Quantum Max Cut on a graph with 7 vertices and 17 edges

On 7 qubits, hᵢⱼ = (1 − SWAPᵢⱼ)/2 projects on a singlet. Bound the top eigenvalue λ of Σ hᵢⱼ over the 17 edges 1–2, 1–4, 1–6, 2–3, 2–4, 2–5, 2–6, 2–7, 3–4, 3–6, 3–7, 4–5, 4–6, 4–7, 5–6, 5–7, 6–7.

Bounds are rounded outwards (lower ones down, upper ones up). Percentages come from the printed bounds, and the share of λ that the matching achieves is rounded down.

Any state's score bounds λ from below. A maximum cut, {1,3,5,7} | {2,4,6}, misses 2–4, 2–6, 3–7, 4–6, 5–7, and scores 12/2 as a product state. Singlets on the matching 2–7, 3–6, 4–5 leave 1/4 on the other edges, and score 3 + 14/4 = 6.5.

From above, a star of d edges has Σh ≤ (d+1)/2, so the positive parts of 2⟨h⟩ − 1 form a fractional matching. Its dual, yᵢ + yⱼ ≥ 1 with y = 1/2 on every vertex, gives λ ≤ (17 + 3.5)/2 = 10.25.

Squares of Hermitian operators are nonnegative, and expand by h² = h and {hᵢⱼ, hᵢₖ} = (hᵢⱼ + hᵢₖ − hⱼₖ)/2. Images are under the 12 symmetries generated by (4 6), (3 5) and (2 4).
  (2 − (h₁₂ + h₁₄ + h₁₆))² = 4 − 2(h₁₂ + h₁₄ + h₁₆) − 0.5(h₂₄ + h₂₆ + h₄₆), weight 12
  (7 − 3(h₁₂ + h₂₃ + h₂₄ + h₂₅ + h₂₆ + h₂₇))² ≤ 49 − 10.5(h₁₂ + h₂₃ + h₂₄ + h₂₅ + h₂₆ + h₂₇) − 4.5(h₁₄ + h₁₆ + h₃₄ + h₃₆ + h₃₇ + h₄₅ + h₄₆ + h₄₇ + h₅₆ + h₅₇ + h₆₇) (non-edges dropped), weight 2, 3 images
  (7 − 3(h₂₃ + h₃₄ + h₃₆) − 4h₃₇)² = 49 − 18(h₂₃ + h₃₄ + h₃₆) − 22h₃₇ − 4.5(h₂₄ + h₂₆ + h₄₆) − 6(h₂₇ + h₄₇ + h₆₇), weight 1, 2 images
  (7 − 3(h₂₇ + h₄₇ + h₆₇) − 4(h₃₇ + h₅₇))² = 49 − 12(h₂₇ + h₄₇ + h₆₇) − 14(h₃₇ + h₅₇) − 6(h₂₃ + h₂₅ + h₃₄ + h₃₆ + h₄₅ + h₅₆) − 4.5(h₂₄ + h₂₆ + h₄₆) − 8h₃₅, weight 1
The weighted sum is ≥ 0, with constant 12×4 + 3×2×49 + 2×49 + 49 = 489. Dropping non-edges, each coefficient of −h should reach 63:
  1–2, 1–4, 1–6: 12×2 + 2×10.5 + 2×2×4.5 = 63
  2–3, 2–5, 3–4, 3–6, 4–5, 5–6: 2×10.5 + 2×2×4.5 + 18 + 6 = 63
  2–4, 2–6, 4–6: 12×0.5 + 2×2×10.5 + 2×4.5 + 3×4.5 = 70.5
  2–7, 4–7, 6–7: 2×10.5 + 2×2×4.5 + 2×6 + 12 = 63
  3–7, 5–7: 3×2×4.5 + 22 + 14 = 63
So λ ≤ 489/63 < 7.7620.

Diagonalization certifies 7.49999 ≤ λ ≤ 7.50001. Measured from the lower end, the stars are 37% off and these squares 3.5%. At level k of a hierarchy, a semidefinite program finds the best sum of squares of degree-k polynomials in Paulis or swaps:
  Pauli level 1 (8 moments): λ ≤ 9.5001, 27% off
  swap level 1 (28 moments): λ ≤ 7.5441, 0.59% off
  Pauli level 2 (28 moments): λ ≤ 7.5093, 0.12% off
  swap level 2 (44 moments, 0.4 s): λ ≤ 7.50001, <0.001% off

Uncertified ⟨h⟩ at swap level 1 (in brackets, the top eigenstate), for one edge of each symmetry class: 0.66 (0.62) on 1–2, 0.60 (0.62) on 2–3, 0.02 (0.00) on 2–4, 0.49 (0.62) on 2–7, 0.23 (0.00) on 3–7. The relaxation puts 7.695 on the 21 pairs within {1…7}, where a total spin ≥ 1/2 allows (7 − 1)(7 + 3)/8 = 7.5. That constraint alone gives 7.50001, closing over 99% of the gap.

Total spin 7/2 scores 0. For each lower total spin S, the top eigenvalue, and its bound from swap level 1 with ⟨hS²⟩ = S(S+1)⟨h⟩ imposed:
  S = 5/2, irrep [6,1], dimension 7 − 1 = 6: 3.5; bound 3.501
  S = 3/2, irrep [5,2], dimension 21 − 7 = 14: 6; bound 6.001
  S = 1/2, irrep [4,3], dimension 35 − 21 = 14: 7.5; bound 7.501
Only S = 1/2 has a bound reaching λ.

By the printed squares alone, the matching achieves 6.5/7.7620 ≥ 83.7% of λ.